Casimir bounds for Cr₁₃ as a ring of 13 with second-neighbour bonds

All 13 sites are Cr³⁺ (s = 3/2). H = Σ J Sᵢ·Sⱼ over 26 bonds (model values, cm⁻¹):
J = 20 on 1–2, 1–13, 2–3, 3–4, 4–5, 5–6, 6–7, 7–8, 8–9, 9–10, 10–11, 11–12, 12–13
J = 12 on 1–3, 1–12, 2–4, 2–13, 3–5, 4–6, 5–7, 6–8, 7–9, 8–10, 9–11, 10–12, 11–13
Bound E₀, the lowest of its 6.7×10⁷ energies, by splitting H into solvable pieces.

Bounds, including those in the coupled state's steps, are rounded outwards (lower ones down, upper ones up). Gaps, the slack and its shares come from the printed numbers.

If H is a sum of pieces, E₀ is at least the sum of their lowest eigenvalues. S(A) sums the spins on the sites A, so S(A)² = Σ s(s+1) + 2Σ Sᵢ·Sⱼ. Two such spins of sizes a and b, coupled to c (written a ⊗ b → c), have S(A)·S(B) = [c(c+1) − a(a+1) − b(b+1)]/2. Images are under the 26 symmetries generated by (2 13)(3 12)(4 11)(5 10)(6 9)(7 8) and (1 2 3 4 5 6 7 8 9 10 11 12 13).

Minimizing each bond, E₀ ≥ −13×20×(3/2)×(3/2 + 1) − 13×12×(3/2)×(3/2 + 1) = −1560. That would need S₁·S(2,3,12,13) = −4×3.75 = −15, below its minimum −10.5.

A star is a site with some of its neighbours. A linear program shares the couplings among stars:
  6 S₁·S(2,3,12,13) ≥ −6×(3/2)×(6 + 1) = −63 [13 images]
  4 S₁·S(2,13) ≥ −4×(3/2)×(3 + 1) = −24 [13 images]
Pairs in several pieces get their full J: 2×6 + 2×4 = 20 on 1–2; 2×6 = 12 on 1–3 (and pairs equivalent by symmetry). So E₀ ≥ −13×63 − 13×24 = −1131. No weights do better: ⟨Sᵢ·Sⱼ⟩ = −3 on 1–2; −2.25 on 1–3 (and images) obeys all such inequalities at this energy. But it makes S(1,2,3)² = 11.25 + 2×(−2×3 − 2.25) = −5.25, below its minimum 0.75.

Adding triangles:
  S₁·S(3,12) ≥ −(3/2)×(3 + 1) = −6 [13 images]
  5 S(1,2,3)² ≥ 5×(1/2)×(3/2) = 3.75 [13 images]
Pairs in several pieces get their full J: 2×10 = 20 on 1–2; 10 + 2×1 = 12 on 1–3 (and pairs equivalent by symmetry). Subtract the squares' s(s+1) terms, 195×3.75 = 731.25. So E₀ ≥ −13×6 + 13×3.75 − 731.25 = −760.5. Bicliques such as S(1,2)·S(3,13) gain nothing.

S(A)², S(B)² and S(A)·S(B) commute, so mixed pieces are solvable too, bonded or not:
  −(1/10) S₁·S(3,4,5,7,8) + (1/40) S(3,4,5,7,8)² is least at 3/2 ⊗ 5/2 → 4: −(1/10)×(15/4) + (1/40)×(35/4) = −5/32 [26 images]
  −(7/20) S(1,2)·S(4,5,11,12) + (1/5) S(1,2)² + (1/10) S(4,5,11,12)² is least at 0 ⊗ 0 → 0: −(7/20)×0 + (1/5)×0 + (1/10)×0 = 0 [13 images]
  −(1/5) S(1,2,3)·S(5,6,7) + (1/10) S(1,2,3)² + (1/10) S(5,6,7)² is least at 1/2 ⊗ 1/2 → 1: −(1/5)×(1/4) + (1/10)×(3/4) + (1/10)×(3/4) = 1/10 [13 images]
  (69/20) S₁·S(2,3,12,13) + (13/20) S(2,3,12,13)² is least at 3/2 ⊗ 3 → 3/2: (69/20)×(−6) + (13/20)×12 = −129/10 [13 images]
  (43/20) S(1,2)·S(3,13) + (43/20) S(1,2)² − (2/5) S(3,13)² is least at 2 ⊗ 3 → 1: (43/20)×(−8) + (43/20)×6 − (2/5)×12 = −91/10 [13 images]
  (1/10) S₁·S₆ ≥ −(1/10)×(3/2)×(3/2 + 1) = −3/8 [13 images]
Pairs in several pieces get their full J: 43/10 + 2×69/20 + 2×43/20 + 2×13/10 + 2/5 + 6×1/5 + 6×1/20 = 20 on 1–2; 2×69/20 + 2×43/20 + 13/10 + 2×1/5 + 4×1/20 − 2×1/10 − 1/5 − 2×7/20 = 12 on 1–3; 2×13/10 + 4×1/20 − 2×1/10 − 2×1/5 − 4×7/20 − 4/5 = 0 on 1–4; 13/10 + 4×1/20 − 2×1/10 − 3×1/5 − 2×7/20 = 0 on 1–5; 1/5 + 1/10 + 2×1/20 − 2×1/5 = 0 on 1–6; 3×1/5 − 4×1/10 − 1/5 = 0 on 1–7 (and pairs equivalent by symmetry). Subtract the squares' s(s+1) terms, (403/4)×(15/4) = 6045/16. So E₀ ≥ −26×5/32 + 13×1/10 − 13×129/10 − 13×91/10 − 13×3/8 − 6045/16 = −13429/20.

Any state's mean energy bounds E₀ from above. A collinear state with 2, 3, 6, 9, 12 down frustrates 1–13, 2–3, 4–5, 5–7, 7–8, 8–10, 10–11, 11–13 and gives −8×45 − 10×27 + 3×27 + 5×45 = −324. In a coupled state Sᵢ acts as gᵢS(A) (projection theorem), with g = 1 at first. Joining A to B adds the energy K times the product S(A)·S(B), where K = Σ J gᵢgⱼ over the bonds between them:
  Align S(1,4) to 3: g = 1/2.
  Align S(5,8) to 3: g = 1/2.
  S₆ with S₇, 3/2 ⊗ 3/2 → 2: product (6 − 3.75 − 3.75)/2 = −0.75, K = 20, energy −15; g scales by 1/2 and 1/2.
  S(1,4) with S₂, 3 ⊗ 3/2 → 5/2: product (8.75 − 12 − 3.75)/2 = −3.5, K = 20×(1/2) + 12×(1/2) = 16, energy −56; g scales by (12 − 3.5)/8.75 = 34/35 and 1/35.
  S(1,2,4) with S₃, 5/2 ⊗ 3/2 → 1: product (2 − 8.75 − 3.75)/2 = −5.25, K = 12×(17/35) + 20×(1/35) + 20×(17/35) = 564/35, energy −84.6; g scales by (8.75 − 5.25)/2 = 7/4 and −3/4.
  S(5,8) with S(6,7), 3 ⊗ 2 → 1: product (2 − 12 − 6)/2 = −8, K = 2×20×(1/2)×(1/2) + 2×12×(1/2)×(1/2) = 16, energy −128; g scales by (12 − 8)/2 = 2 and −1.
  S(5,6,7,8) with S₁₁, 1 ⊗ 3/2 → 5/2: product (8.75 − 2 − 3.75)/2 = 1.5, K = 0, energy 0; g scales by (2 + 1.5)/8.75 = 2/5 and 3/5.
  S(1,2,3,4) with S₁₃, 1 ⊗ 3/2 → 1/2: product (0.75 − 2 − 3.75)/2 = −2.5, K = 20×(17/20) + 12×(1/20) = 17.6, energy −44; g scales by (2 − 2.5)/0.75 = −2/3 and 5/3.
  S(1,2,3,4,13) with S₁₂, 1/2 ⊗ 3/2 → 1: product (2 − 0.75 − 3.75)/2 = −1.25, K = 12×(−17/30) + 20×(5/3) = 398/15, energy −199/6; g scales by (0.75 − 1.25)/2 = −1/4 and 5/4.
  S(1,2,3,4,12,13) with S₉, 1 ⊗ 3/2 → 5/2: product (8.75 − 2 − 3.75)/2 = 1.5, K = 0, energy 0; g scales by (2 + 1.5)/8.75 = 2/5 and 3/5.
  S(1,2,3,4,9,12,13) with S(5,6,7,8,11), 5/2 ⊗ 5/2 → 2: product (6 − 8.75 − 8.75)/2 = −5.75, K = 4709/375, energy < −72.204; g scales by 1/2 and 1/2.
  S(1…9,11,12,13) with S₁₀, 2 ⊗ 3/2 → 1/2: product (0.75 − 6 − 3.75)/2 = −4.5, K = 12×(1/5) + 2×20×(3/10) + 12×(1/4) = 17.4, energy −78.3.
So E₀ ≤ −15 − 56 − 84.6 − 128 − 44 − 199/6 − 72.204 − 78.3 < −511.27, with S = 1/2.

method | certified E₀ | relative gap to −594.64
26 bonds | ≥ −1560.00 | 162%
+ 143 stars | ≥ −1131.00 | 90%
+ 13 triangles | ≥ −760.50 | 28%
+ 13 bicliques | ≥ −760.50 | 28%
91 pieces as above | ≥ −671.45 | 13%
best mixed pieces found on pairs, ≤ 6 connected sites, stars or bicliques (<0.1 s) | ≥ −667.98 | 12%
SDP, ⟨O†O⟩ ≥ 0 for O linear in the spins (6 moments, <0.1 s) | ≥ −783.62 | 32%
SDP, O quadratic (153 moments, 0.1 s) | ≥ −616.22 | 3.6%
collinear | ≤ −324.00 | 46%
coupled | ≤ −511.27 | 14%
matrix-product state (80 multiplets kept, S = 1/2, 4 s) | ≤ −594.64 | 0

Uncertified ⟨Sᵢ·Sⱼ⟩, averaged over images, in the matrix-product state (coupled state in brackets): −1.25 (−1.49) on 1–2, −1.73 (−0.80) on 1–3. The last split's slack, −594.64 + 671.45 = 76.81, divides among its pieces by how far their means in that state (from unrounded correlations) exceed their minima:
piece | mean | minimum | share with images
2.15 S(1,2)·S(3,13) + 2.15 S(1,2)² − 0.4 S(3,13)² | −6.43 | −9.1 | 45%
3.45 S₁·S(2,3,12,13) + 0.65 S(2,3,12,13)² | −11.72 | −12.9 | 20%
−0.35 S(1,2)·S(4,5,11,12) + 0.2 S(1,2)² + 0.1 S(4,5,11,12)² | 0.96 | 0 | 16%
−0.2 S(1,2,3)·S(5,6,7) + 0.1 S(1,2,3)² + 0.1 S(5,6,7)² | 0.61 | 0.1 | 9%
−0.1 S₁·S(3,4,5,7,8) + 0.025 S(3,4,5,7,8)² | 0.02 | −5/32 | 6%
0.1 S₁·S₆ | −0.16 | −0.375 | 4%